N-representability conditions beyond T1 and T2: 7 electrons in 6 orbitals of the ozonide ion with its O1–O2 and O2–O3 bonds stretched to 1.55 Å

The ozonide ion (O₃⁻, SMILES [O]O[O-], with its heavy atoms numbered from the left), with its O1–O2 and O2–O3 bonds stretched from 1.33 to 1.55 Å. We keep 7 electrons in 6 localized ROHF/cc-pVDZ orbitals of the doublet, and freeze the other 18. Filled in the mean field: 1 = σ(O1–O2–O3), 2 = p(O1), 3 = p(O3). Half filled: 4 = p(O2). Empty: 5 = σ*(O1–O2), 6 = σ*(O2–O3).

H = Σ h_pq E_pq + ½ Σ (pq|rs)(E_pq E_rs − δ_qr E_ps), where E_pq = a_p†a_q + b_p†b_q, and a and b annihilate up and down electrons. Our bounds are for this finite model, defined by these rounded integrals, with h_pq = h_qp, (pq|rs) = (qp|rs) = (rs|pq) and all others zero. Repulsion integrals under 4 were replaced by their mean field. All energies are in millihartree.
h11 = −3159, h22 = −2479, h33 = −2479, h44 = −2844, h55 = −2561, h66 = −2561, h15 = 74, h16 = 74, h23 = −59, h24 = −164, h34 = −164, h56 = 29
(11|11) = 613, (11|22) = 389, (11|33) = 389, (11|44) = 592, (11|55) = 510, (11|66) = 510, (22|22) = 708, (22|33) = 212, (22|44) = 364, (22|55) = 619, (22|66) = 251, (33|33) = 708, (33|44) = 364, (33|55) = 251, (33|66) = 619, (44|44) = 728, (44|55) = 479, (44|66) = 479, (55|55) = 707, (55|66) = 328, (66|66) = 707
(12|12) = 12, (13|13) = 12, (14|14) = 24, (15|15) = 118, (16|16) = 118, (24|24) = 57, (25|25) = 31, (34|34) = 57, (36|36) = 31, (45|45) = 19, (46|46) = 19, (56|56) = 10
(11|15) = −87, (11|16) = −87, (11|23) = 14, (11|24) = 55, (11|34) = 55, (11|56) = 25, (22|15) = 117, (22|16) = −47, (22|23) = −10, (22|24) = −101, (22|34) = 38, (22|56) = −6, (33|15) = −47, (33|16) = 117, (33|23) = −10, (33|24) = 38, (33|34) = −101, (33|56) = −6, (44|15) = −119, (44|16) = −119, (44|23) = 24, (44|24) = 96, (44|34) = 96, (44|56) = 25, (55|15) = 70, (55|16) = −83, (55|24) = −43, (55|34) = 58, (66|15) = −83, (66|16) = 70, (66|24) = 58, (66|34) = −43
(12|14) = 6, (12|25) = 14, (12|45) = −9, (13|14) = 6, (13|36) = 14, (13|46) = −9, (14|25) = −5, (14|36) = −5, (14|45) = −12, (14|46) = −12, (15|16) = 36, (15|23) = −11, (15|24) = −66, (15|34) = −20, (15|56) = −19, (16|23) = −11, (16|24) = −20, (16|34) = −66, (16|56) = −19, (23|24) = 10, (23|34) = 10, (24|34) = 16, (24|56) = 8, (25|45) = −5, (26|46) = 4, (34|56) = 8, (35|45) = 4, (36|46) = −5

We want a narrow window on the energy E of the lowest doublet. What should we reach for if even the three-index conditions T1 and T2 aren't enough? The variational 2-RDM (two-electron reduced density matrix) lower bound, or bootstrap, is a semidefinite program. Its unknowns are the one- and two-body moments (expectation values), and it minimizes ⟨H⟩ under conditions that the true state meets. The moments that it finds, the minimizer, need not be those of any state. They can be taken real, and averaged over spin rotations and the changes of orbitals' signs that leave H unchanged. For an open shell, averaging over rotations makes the program smaller but the bound weaker. We start with the sum rules ⟨N⟩ = 7, ⟨E_pq N⟩ = 7⟨E_pq⟩ and ⟨S²⟩ = ¾, and with ⟨O†O⟩ ≥ 0 for every O that removes two electrons (the P condition), adds two (Q) or moves one (G). Once we have added the three-index conditions, we set a target for the gap. At each step we try several further conditions, and keep the cheapest that meets the target, or else the cheapest that gains at least nine tenths as much as the best.

For orbital 1, say, n1 = E11, m1 = 2 − n1, S1 is its spin, and z1, s1 and d1 project on zero, single and double occupation. A configuration lists the number of electrons in each orbital. The upper bound comes from a trial state, here the lowest doublet eigenvector, at −10695.662. Its main configurations, with their weights rounded down, are 222100 84.3%, 112210 3.5%, 121201 3.5%, 221200 2.9%, 212200 2.9%, 022120 0.48%. Numbers are computed in floating point unless they are called proved. Proved bounds are rounded outwards. Unproved energies and gains can be off by 1 in their last digit, as we round them so that they add up. Working uses the printed numbers, an expectation value given without working uses the unrounded moments, and a 0 may be a small number rounded.

P, Q and G give −10728.945, which leaves a gap of 33.283. We show a few of the moments, rounded, in units of 10⁻³. We mostly pick ones that differ a lot from the trial state's, or that a test below depends on.
moment | meaning | trial state | minimizer
z1 | σ(O1–O2–O3) empty | 11 | 29
m1n5 | holes in σ(O1–O2–O3) times electrons in σ*(O1–O2) | 62 | 170
m1n6 | holes in σ(O1–O2–O3) times electrons in σ*(O2–O3) | 62 | 170
S1·S5 | spin correlation of σ(O1–O2–O3) and σ*(O1–O2) | −29 | −36
S2·S4 | spin correlation of p(O1) and p(O2) | 0 | −45
S3·S4 | spin correlation of p(O3) and p(O2) | 0 | −45
E42 | an electron from p(O1) to p(O2) | 171 | 218
Against the trial state, the minimizer changes the terms of H that move no electrons by +64.04. Among the others, it saves most on moving an electron from p(O1) to p(O2) (−13.73), then an electron from p(O3) to p(O2) (−13.73), then an electron from σ(O1–O2–O3) to σ*(O1–O2) (−12.79).

Erdahl's T1 condition is ⟨O†O + OO†⟩ ≥ 0 for any sum O of products of three annihilators. The three-body terms cancel. T2 is like T1, but for products of a creator followed by two annihilators. The negative eigenvalues of the whole T1 matrix, over spin orbitals, add up to −648 in those units, with most weight on products of the orbitals 156 (14%), 145 (6%), 146 (6%) and 245 (6%). Those of T2 add up to −3106, led by 2†16 (3%), 3†15 (3%), 1†15 (3%) and 1†16 (3%).

To find the numbered tests, we scan thousands of simple inequalities at the minimizer, and pick a few that it breaks, favouring short ones with a large estimated gain.

(1) An odd number of electrons in σ(O1–O2–O3), σ*(O1–O2) and σ*(O2–O3) leaves a net spin. With Y = m1 − n5 − n6 + 1 and T = S1 + S5 + S6, Y + 2Tz is odd, so its square is at least 1, and averaging over rotations gives 3Y² + 4T² ≥ 3.
⟨Y²⟩ = ⟨1 + 3 m1 − n5 − n6 + 2 z1 + 2 d5 + 2 d6 − 2 m1n5 − 2 m1n6 + 2 n5n6⟩ = 1000 + 3(122) − 143 − 143 + 2(29) + 2(36) + 2(36) − 2(170) − 2(170) + 2(121) = 844
⟨T²⟩ = ⟨¾ s1 + ¾ s5 + ¾ s6 + 2 S1·S5 + 2 S1·S6 + 2 S5·S6⟩ = ¾(65) + ¾(71) + ¾(71) + 2(−36) + 2(−36) + 2(19) ≈ 49
⟨3Y² + 4T² − 3⟩ = 3(844) + 4(49) − 3000 = −272, which is impossible. The trial state gives 14.6.

(2) The spin of σ(O1–O2–O3) can't pair fully with σ*(O1–O2) and σ*(O2–O3) at once. They have spin j ≤ 1, and its product with a spin ½ is at least −(j + 1)/2. So S1·(S5 + S6) ≥ −s1.
⟨s1 + S1·S5 + S1·S6⟩ = 65 + (−36) + (−36) = −7, which is impossible. The trial state gives 21.6.

T2′ extends T2 by letting each of its two squares add its own single annihilators, on any of the same orbitals, to O.
Adding all of T1, which costs 2695, leaves 17.640. Adding all of T2′ as well, which costs 30201, leaves 2.487.

Step 1. Together they give −10698.149, which leaves a gap of 2.487. We set a target of 0.15. The unit is now 10⁻⁴.
moment | meaning | trial state | minimizer
S2·S4 | spin correlation of p(O1) and p(O2) | −1 | −41
S3·S4 | spin correlation of p(O3) and p(O2) | −1 | −41
S4·S5 | spin correlation of p(O2) and σ*(O1–O2) | −10 | 4
S4·S6 | spin correlation of p(O2) and σ*(O2–O3) | −10 | 4
E51 | an electron from σ(O1–O2–O3) to σ*(O1–O2) | 1162 | 1213
Against the trial state, the minimizer changes the terms of H that move no electrons by +11.00. Among the others, it saves most on moving an electron from σ(O1–O2–O3) to σ*(O1–O2) (−2.08), then an electron from σ(O1–O2–O3) to σ*(O2–O3) (−2.08), then an electron from p(O1) to p(O2) (−1.82).

(3) Let T = S1 + S5 + S6, the spin of σ(O1–O2–O3), σ*(O1–O2) and σ*(O2–O3), and R = S − T. They must couple to spin ½, so T·S = ½(S² + T² − R²) is 0 if T² = 0, and otherwise has these ranges: T² = ¾, −¼ to ¾; T² = 2, −½ to 1; T² = 15/4, −¾ to 5/4. So T² − T·S ≥ 0.
⟨T·R⟩ = ⟨S1·S2 + S1·S3 + S1·S4 + S2·S5 + S3·S5 + S4·S5 + S2·S6 + S3·S6 + S4·S6⟩ = −50 + (−50) + 21 + 51 + (−5) + 4 + (−5) + 51 + 4 = 21
With T·S = T² + T·R, ⟨T² − T·S⟩ = ⟨−T·R⟩ = −21, which is impossible. The trial state gives 18.2.

We can ask that a few orbitals have a positive reduced density matrix, with only the electron numbers and spins that the other orbitals can complete. Its higher moments are new unknowns, shared with any other condition on those orbitals. Three-positivity is ⟨O†O⟩ ≥ 0 for every O with terms of degree one and three, with the three-body moments as new unknowns.
A condition's cost is its number of Lagrange multipliers: one for an equation or inequality, and r(r + 1)/2 for each spin block with r rows, which makes 2034 for P, Q and G. Its least eigenvalue is that of its matrix at the current minimizer, in the moments' units, with a row for each distinct product of operators. Its gain is the rise in the bound when we add it and solve again. A density matrix has a row for each allowed state. Higher moments are chosen to make the least eigenvalue as large as possible, even where kept conditions share them.
To search for good orbitals for a type and size of condition, we find its least eigenvalue on up to 20 sets, and try those where it is lowest. Other candidates may just take the orbitals of a numbered test.
condition | cost | least eigenvalue | gain
(3) for every choice of orbitals | 10 | – | 0.034
density matrix of {1,3,6} | 104 | −0.70 | 0.157
density matrix of {1,2,4,5} | 846 | −0.52 | 0.730
density matrix of {1,3,4,6} | 846 | −0.52 | 0.730
density matrix of {1,4,5,6} | 846 | −0.37 | 0.332
density matrices of all triples | 2080 | −0.74 | 0.426
three-positivity on {1,2,4,5} | 5732 | −6.3 | 0.545
three-positivity on {1,2,4,5,6} | 21330 | −11 | 1.342
three-positivity on {1,3,4,5,6} | 21330 | −11 | 1.342
We keep three-positivity on {1,2,4,5,6}, and the gap falls to 1.145.

Step 2.
moment | meaning | trial state | minimizer
n6 | electrons in σ*(O2–O3) | 578 | 663
S2·S4 | spin correlation of p(O1) and p(O2) | −1 | −17
S3·S4 | spin correlation of p(O3) and p(O2) | −1 | −31
S4·S6 | spin correlation of p(O2) and σ*(O2–O3) | −10 | 7
E61² | a pair from σ(O1–O2–O3) to σ*(O2–O3) | −1349 | −1412

The Brillouin conditions are ⟨[H, E_pq]⟩ = 0, which holds in any eigenstate.
condition | cost | least eigenvalue | gain
Brillouin conditions | 15 | – | 0.013
density matrix of {1,3,6} | 104 | −0.22 | 0.053
density matrix of {1,2,3,6} | 846 | −0.10 | 0.088
density matrix of {1,3,4,6} | 846 | −0.49 | 0.582
density matrix of {1,3,5,6} | 846 | −0.12 | 0.155
three-positivity on {1,3,4,6} | 5732 | −6.5 | 0.403
three-positivity on {1,2,3,4,6} | 21330 | −8.1 | 0.603
three-positivity on {1,3,4,5,6} | 21330 | −10 | 0.759
We keep three-positivity on {1,3,4,5,6}, and the gap falls to 0.386.

Step 3.
moment | meaning | trial state | minimizer
n5 | electrons in σ*(O1–O2) | 578 | 607
n6 | electrons in σ*(O2–O3) | 578 | 607
S2·S3 | spin correlation of p(O1) and p(O3) | −1 | −8
E51 | an electron from σ(O1–O2–O3) to σ*(O1–O2) | 1162 | 1168
E61 | an electron from σ(O1–O2–O3) to σ*(O2–O3) | 1162 | 1168

condition | cost | least eigenvalue | gain
density matrix of {2,3,4} | 104 | 0 | 0.016
density matrix of {1,2,3,4} | 846 | 0 | 0.030
density matrix of {2,3,4,5} | 846 | −0.01 | 0.042
density matrix of {2,3,4,6} | 846 | −0.01 | 0.042
three-positivity on {2,3,4,6} | 5732 | −0.09 | 0.008
three-positivity on {1,2,3,4,5} | 21330 | −0.46 | 0.043
three-positivity on {1,2,3,4,6} | 21330 | −0.46 | 0.043
three-positivity on {2,3,4,5,6} | 21330 | −0.50 | 0.039
The last addition has cut the gain of three-positivity on {1,2,3,4,6} from 0.603 to 0.043. We keep the density matrix of {2,3,4,5}, and the gap falls to 0.344.

Step 4.
moment | meaning | trial state | minimizer
n5 | electrons in σ*(O1–O2) | 578 | 603
n6 | electrons in σ*(O2–O3) | 578 | 603
S2·S3 | spin correlation of p(O1) and p(O3) | −1 | −7
E51 | an electron from σ(O1–O2–O3) to σ*(O1–O2) | 1162 | 1169
E61 | an electron from σ(O1–O2–O3) to σ*(O2–O3) | 1162 | 1168
Against the trial state, the minimizer changes the terms of H that move no electrons by +1.84. Among the others, it saves most on moving an electron from σ(O1–O2–O3) to σ*(O1–O2) (−0.29), then an electron from σ(O1–O2–O3) to σ*(O2–O3) (−0.28), then an electron from p(O1) to p(O2) (−0.22).

condition | cost | least eigenvalue | gain
density matrix of {3,5,6} | 104 | 0.07 | 0.000
density matrix of {1,3,4,6} | 846 | 0.01 | 0.052
density matrix of {1,4,5,6} | 846 | 0 | 0.062
density matrix of {2,3,5,6} | 846 | 0.01 | 0.008
three-positivity on {1,3,5,6} | 5732 | 0.26 | 0.000
three-positivity on {1,2,3,4,6} | 21330 | 0.04 | 0.032
three-positivity on {2,3,4,5,6} | 21330 | 0.04 | 0.038
We keep the density matrix of {1,4,5,6}, and the gap falls to 0.282.

We stop here, at our limit of four steps.

These four additions cost 44352, and fall short of the target. Leaving out each addition in turn would lose 0.641, 0.666, 0.032 and 0.062. With our additions but without T2′, the gap would be 0.761. For the member of the multiplet with Sz = S, which S₊ annihilates, instead of the average over rotations, P, Q, G, T1 and T2′ alone would leave 0.326.

For the conditions that we kept, the Lagrange multipliers write H as a constant plus terms with nonnegative expectation values (a sum-of-squares certificate, too long to print). Rounding them and the trial state, checking in exact arithmetic and rounding the result outwards proves −10695.945 ≤ E ≤ −10695.662.
Evaluating the certificate in the trial state shows where the remaining gap is, rounded so as to add up: 0.003 in P, 0.011 in Q, 0.010 in all of T1, 0.062 in all of T2′, 0.083 in three-positivity on {1,2,4,5,6}, 0.087 in three-positivity on {1,3,4,5,6}, 0.020 in the density matrix of {2,3,4,5} and 0.006 in the density matrix of {1,4,5,6}. The other condition has under 0.001.